Error bounds on the number of promoted electrons in CH₂CHCHCHCHS

C₅H₆S is the planar all-trans zigzag CH₂–CH–CH–CH–CH–S, numbered 1 to 6 in that order. Its chain bonds lie in the yz plane at ±30° to +y, with the even atoms towards +z, and all its angles are 120°. It has C1–C2 = 1.35, C2–C3 = 1.45, C3–C4 = 1.37, C4–C5 = 1.44, C5–S6 = 1.65 and C–H = 1.09 Å. Ĥ is the Coulomb Hamiltonian of 6 π electrons (46 more are frozen) in 6 orbitals: π₁² π₂² π₃² of Hartree–Fock (RHF) in cc-pVDZ, and the 3 virtual π combinations closest to the STO-3G space. Its rounded integrals define a finite-basis problem, not the continuum one. Energies are in mEh, with totals counted from E(RHF) = −590.321 Eh. The Fock levels are π₁ −485 (27% each on C3 and C4), π₂ −412, π₃ −312 (32% on S6), π₄ 100 (28% on C5), π₅ 253 (27% on C1) and π₆ 373 (31% on C3). Percentages are uncertified weights of orbitals on atoms and, below, of vectors in excitations i → a of the RHF determinant (only the largest are listed).

ψ is the lowest of 175 ¹A′ states (in Cs), and A is the number of promoted electrons, the total occupation of the orbitals that RHF leaves empty. Operators are projected on these states. Atomic orbitals are the valence STO-3G functions, projected on the active orbitals and Löwdin-orthogonalized. Enclose ⟨A⟩ in ψ from the means E, a and standard deviations σ, Δ of Ĥ, A in trial states φ: the normalized Møller–Plesset wavefunctions through a given order. A sharp floor under the second level may be used. Bounds are rounded outwards. Widths are taken from the printed bounds; other table entries, intermediate steps and diagnostics use unrounded values.

As an exception, ratios quoted in the text come from the printed numbers. Bounds on sin θ are rounded up, and the worst-case cos θ down.

The one-electron matrix of A has the rounded eigenvalues 0 (×3), 1 (×3). Filling the unrounded ones from either end with 3 pairs gives A₋ = 0 ≤ A ≤ A₊ = 6. The determinant is an eigenstate of A, with Δ = 0, and its σ² = 219² is 11% π₂ π₃ → π₄ π₅, 11% π₁ π₃ → π₄ π₆ and 7.4% π₃² → π₄². The second ¹A′ level (25% π₃² → π₄²), rounded down, is β = 180. A verified Cholesky factorization of Ĥ − β plus a rank-one term proves that only ψ lies below it (this step needs the whole matrix, and is not timed below).

Write ψ = φ cos θ + χ sin θ, with χ ⊥ φ. Any admixture of levels above β adds to the spread of φ's energy, so (Temple, Eckart) tan θ ≤ σ/(β − E), which for order 1 is 101.4/(180 + 54.6): at worst, sin θ = 0.3968 and cos θ = 0.9179. If B ⪰ 0 has mean b in φ, Cauchy–Schwarz gives ⟨B⟩ ≥ ⟨ψ|B|φ⟩²/b ≥ (b cos θ − Δ sin θ)²/b for a positive bracket (Weinhold). Here a = 0.064 and Δ = 0.3530. For B = A the bracket is 0.064×0.9179 − 0.3530×0.3968 = −0.081, which adds nothing to A₋. For B = 6 − A the bracket is 5.936×0.9179 − 0.3530×0.3968 = 5.309, so ⟨A⟩ ≤ 6 − 5.309²/5.936 ≈ 1.26.

The same steps for each trial state, with the milliseconds taken to find it, give:
φ | dimension | ms | E | σ | a | Δ | sin θ ≤ | lower | upper
RHF | 1 | <0.1 | 0.0 | 219 | 0.000 | 0 | 0.774 | A₋ | 3.59
order 1 | 55 | 0.2 | −54.6 | 101 | 0.064 | 0.353 | 0.397 | A₋ | 1.26
order 2 | 165 | 0.3 | −66.6 | 55.6 | 0.132 | 0.498 | 0.221 | A₋ | 0.63
order 3 | 175 | 0.3 | −70.1 | 32.5 | 0.174 | 0.570 | 0.129 | 0.05 | 0.42
order 4 | 175 | 0.5 | −71.2 | 19.1 | 0.200 | 0.609 | 0.0758 | 0.11 | 0.33
order 6 | 175 | 0.7 | −71.6 | 6.26 | 0.221 | 0.642 | 0.0249 | 0.190 | 0.257
order 8 | 175 | 1 | −71.6 | 1.91 | 0.227 | 0.651 | 0.00758 | 0.217 | 0.237

Every other configuration has A ≥ 1, so the RHF determinant has a weight of at least 0.763 in ψ. The width at order 8 is 8.8% of 0.228, the distance from RHF's 0 to the uncertified true 0.228.

Diagonalization (uncertified) gives E₀ = −71.65 and ⟨A⟩ = 0.2278, and locates the slack. For some of the trial states, the table compares the bound on sin θ that an exact E₀ would allow with the true value, and then shows what the error χ is made of and how much it changes ⟨A⟩:
φ | E − E₀ | Eckart's √((E − E₀)/(β − E₀)) | true sin θ | χ | cosine of χ and (A − a)φ | linear term, sin 2θ ⟨χ, Aφ⟩ | ⟨A⟩ − a
order 1 | 17 | 0.27 | 0.18 | 71% doubles | 0.78 | 0.098 | 0.16
order 2 | 5.0 | 0.15 | 0.10 | 56% doubles | 0.75 | 0.076 | 0.096
order 3 | 1.6 | 0.080 | 0.057 | 49% doubles | 0.72 | 0.047 | 0.053
order 4 | 0.49 | 0.045 | 0.031 | 47% doubles | 0.69 | 0.026 | 0.028
order 6 | 0.048 | 0.014 | 0.0095 | 47% doubles | 0.52 | 0.0064 | 0.0066

At order 2, the bound on sin θ is 2.2 times the truth: it allows for an error only 252 above E₀, while the root-mean-square excitation is 545.

With order 8's sin θ ≤ 0.00758, other observables are bounded too:
observable | range | RHF | a | Δ | lower | upper
spatial extent, Σr² over the 6 active electrons, about the centre of nuclear charge (in a₀²) | [44, 207] | 132.46 | 131.30 | 18.8 | 131.01 | 131.60
π population of C2, the number of electrons in its atomic orbital | [0, 2] | 0.997 | 0.989 | 0.587 | 0.980 | 0.999

Varying C4–C5, with new orbitals, order 8 gives:
C4–C5 | β − E | σ | sin θ ≤ | range | a | Δ | lower | upper
1.30 Å | 236 | 2.22 | 0.00942 | [0, 6] | 0.231 | 0.654 | 0.218 | 0.244
1.44 Å | 252 | 1.91 | 0.00758 | [0, 6] | 0.227 | 0.651 | 0.217 | 0.237
1.60 Å | 269 | 1.71 | 0.00635 | [0, 6] | 0.228 | 0.655 | 0.219 | 0.237
1.70 Å | 279 | 1.65 | 0.00591 | [0, 6] | 0.230 | 0.658 | 0.221 | 0.238